A ground-state bootstrap for a spin-½ chain of period two with XXZ, YYZ, YY and X terms

Each cell n ∈ ℤ has two spins ½, with Pauli matrices (Xₙ, Yₙ, Zₙ) and (X′ₙ, Y′ₙ, Z′ₙ), and

H = Σₙ [X′ₙXₙ₊₁Z′ₙ₊₁ + 0.25 YₙY′ₙZₙ₊₁ − 0.5 Y′ₙYₙ₊₁ + 1.5 X′ₙ].

Without a trial state, bound ⟨X′ₙXₙ₊₁Z′ₙ₊₁⟩ and the energy per cell, e, in every translation-invariant ground state.

Bounds are rounded outwards (lower ones down, upper ones up). Widths and percentages come from the printed bounds.

A ground state is stationary and no local operator A can lower its energy, so ⟨[H, A]⟩ = 0 and ⟨A†[H, A]⟩ ≥ 0. For example,

[H, Xₙ] = 2i(0.5Y′ₙ₋₁Zₙ + 0.25Yₙ₋₁Y′ₙ₋₁Yₙ − 0.25ZₙY′ₙZₙ₊₁),
[H, Zₙ] = 2i(−0.5Y′ₙ₋₁Xₙ − X′ₙ₋₁YₙZ′ₙ + 0.25XₙY′ₙZₙ₊₁),
[H, X′ₙ] = 2i(0.5Z′ₙYₙ₊₁ + X′ₙ₋₁XₙY′ₙ − 0.25YₙZ′ₙZₙ₊₁),
[H, Z′ₙ] = 2i(−1.5Y′ₙ − 0.5X′ₙYₙ₊₁ + 0.25YₙX′ₙZₙ₊₁ − Y′ₙXₙ₊₁Z′ₙ₊₁).

A semidefinite program over locally translation-invariant density matrices on five spins (ordered 1, 1′, 2, …) gives only ⟨X′ₙXₙ₊₁Z′ₙ₊₁⟩ ≥ −1. Each line adds one equation, or the real part of one inequality, rescaled and with its strings translated to the origin. It was picked for its gain and brevity, from up to 12 violated ones tried at that step. Its value at the previous optimum and the program's new bound follow.
- A = X₂ − 2iY′₁Z₂ − 2Z′₁Z₂: ⟨26X′₁ − 11Y′₁Y₂ + 7Y₁Y′₁Z₂ + 8X′₁X₂Z′₂ − 2Y′₁Y′₂Z₃ + 4X′₁Y₂Y′₂Z₃⟩ ≤ −28 (was −8.00), and now ⟨X′ₙXₙ₊₁Z′ₙ₊₁⟩ ≥ −0.656.
- A = Y₁Z′₁Z₂: ⟨X′₁ − 6Y₁Y′₁Z₂ + 4X′₁Z₂Z₃ − Y₁Y′₁X₂Z′₂Z₃ + Y₁Z′₁X₂Y′₂Z₃⟩ = 0 (was 0.80), and now ⟨X′ₙXₙ₊₁Z′ₙ₊₁⟩ ≥ −0.647.
- A = Z′₁Y₂: ⟨X′₁ + 3Y′₁Y₂⟩ = 0 (was 0.22), and now ⟨X′ₙXₙ₊₁Z′ₙ₊₁⟩ ≥ −0.641.
- A = Y₁X′₁X₂: ⟨Y₁X′₁Z₂Y′₂Z₃ + Y₁Y′₁X₂X′₂X₃⟩ = 0 (was −0.35), and now ⟨X′ₙXₙ₊₁Z′ₙ₊₁⟩ ≥ −0.638.

Starting afresh from ⟨X′ₙXₙ₊₁Z′ₙ₊₁⟩ ≤ 1:
- A = 2Y′₁ − 2iZ′₁ + X′₁Y₂: ⟨26X′₁ + 16X₁Z′₁ − 11Y′₁Y₂ + 2Y₁Y′₁Z₂ + 28X′₁X₂Z′₂ + 8Z′₁Z₂Z′₂⟩ ≤ −28 (was 28.00), and now ⟨X′ₙXₙ₊₁Z′ₙ₊₁⟩ ≤ 0.038.
- A = X₁Y′₁: ⟨6X₁Z′₁ − Z₁Z₂ − 4X′₁X′₂ + 2Y′₁Z₂Y′₂ + 4X₁Z′₁X₂Z′₂ + Y₁Y′₁Y₂Y′₂⟩ = 0 (was −3.17), and now ⟨X′ₙXₙ₊₁Z′ₙ₊₁⟩ ≤ −0.142.
- A = 2Y′₁ − 2iZ′₁ − iX₁X′₁: ⟨32X′₁ + 20X₁Z′₁ − 12Y′₁Y₂ + 2Z₁Z₂ − 8X′₁X′₂ + 5Y₁Y′₁Z₂ + 52X′₁X₂Z′₂ + 4Y′₁Z₂Y′₂ − 8X₁Z′₁X₂Z′₂ + 2Y₁Y′₁Y₂Y′₂⟩ ≤ −48 (was −42.81), and now ⟨X′ₙXₙ₊₁Z′ₙ₊₁⟩ ≤ −0.227.
- A = X₁X′₁Y₂: ⟨2X₁Z′₁ + Z₁Z′₁X₂ + 4X₁Z₂Z′₂ + 4X′₁Y′₂Y₃ + 2Y′₁Z₂X′₂Y₃ + Y₁Y′₁Y₂X′₂Y₃⟩ = 0 (was −1.87), and now ⟨X′ₙXₙ₊₁Z′ₙ₊₁⟩ ≤ −0.251.

Starting afresh from e ≤ 1.991:
- A = Z₂ + iY′₁X₂ + 2Z′₁X₂: ⟨34X′₁ + 16X₁Z′₁ − 16Y′₁Y₂ + 7Y₁Y′₁Z₂ + 28X′₁X₂Z′₂ + 8Z′₁Z₂Z′₂ − 2Y′₁Y′₂Z₃ + 4X′₁Y₂Y′₂Z₃⟩ ≤ −28 (was 61.26), and now e ≤ −0.537.
- A = X′₁ + 2Y′₁Y₂ − 2iZ′₁Y₂: ⟨52X′₁ − 22Y′₁Y₂ + 5Y₁Y′₁Z₂ + 20X′₁X₂Z′₂⟩ ≤ −56 (was −12.78), and now e ≤ −1.547.
- A = 3Y₁ + iZ₁Z′₁: ⟨18X′₁ + 4Y′₁Y₂ − 9Y₁Y′₁Z₂ − 44X′₁X₂Z′₂⟩ ≥ 0 (was −14.24), and now e ≤ −1.618.

The state may be averaged over complex conjugation and over the Pauli strings that commute with H, which settles many equations. With the remaining ones that fit the window (for single strings A within it), and the inequalities of all A on k adjacent spins, the bounds are as follows. Widths are those of e, relative to the estimate |e| ≈ 1.9505 from the trial state below.

spins | k | equations | ⟨X′ₙXₙ₊₁Z′ₙ₊₁⟩ | e | width / |e| | time
4 | 1 | 2 | −1 to −0.235 | −2.050 to −1.048 | 51% | 0.08 s
5 | 2 | 11 | −0.594 to −0.337 | −1.980 to −1.762 | 11% | 0.2 s
6 | 3 | 35 | −0.486 to −0.408 | −1.9513 to −1.835 | 6.0% | 3 s

A matrix-product state of bond dimension 16 has ⟨X′ₙXₙ₊₁Z′ₙ₊₁⟩ = −0.4745 and proves e ≤ −1.9505. On six spins:

conditions | ⟨X′ₙXₙ₊₁Z′ₙ₊₁⟩
equations only | −0.602 to 0.602
equations, k = 1 | −0.534 to −0.325
equations, k = 2 | −0.494 to −0.370
equations, k = 3 | −0.486 to −0.408
e ≤ −1.9505 only | −0.522 to −0.447
equations, k = 3, e ≤ −1.9505 | −0.4805 to −0.4734

On six spins positivity alone gives e ≥ −1.9548, and commutators raise that to −1.9513, closing about 81% of its gap to −1.9505. Without a trial state, the best bounds are −0.486 ≤ ⟨X′ₙXₙ₊₁Z′ₙ₊₁⟩ ≤ −0.408 and −1.9513 ≤ e ≤ −1.835. They come from the first table's row for six spins. The programs' certificates are not printed.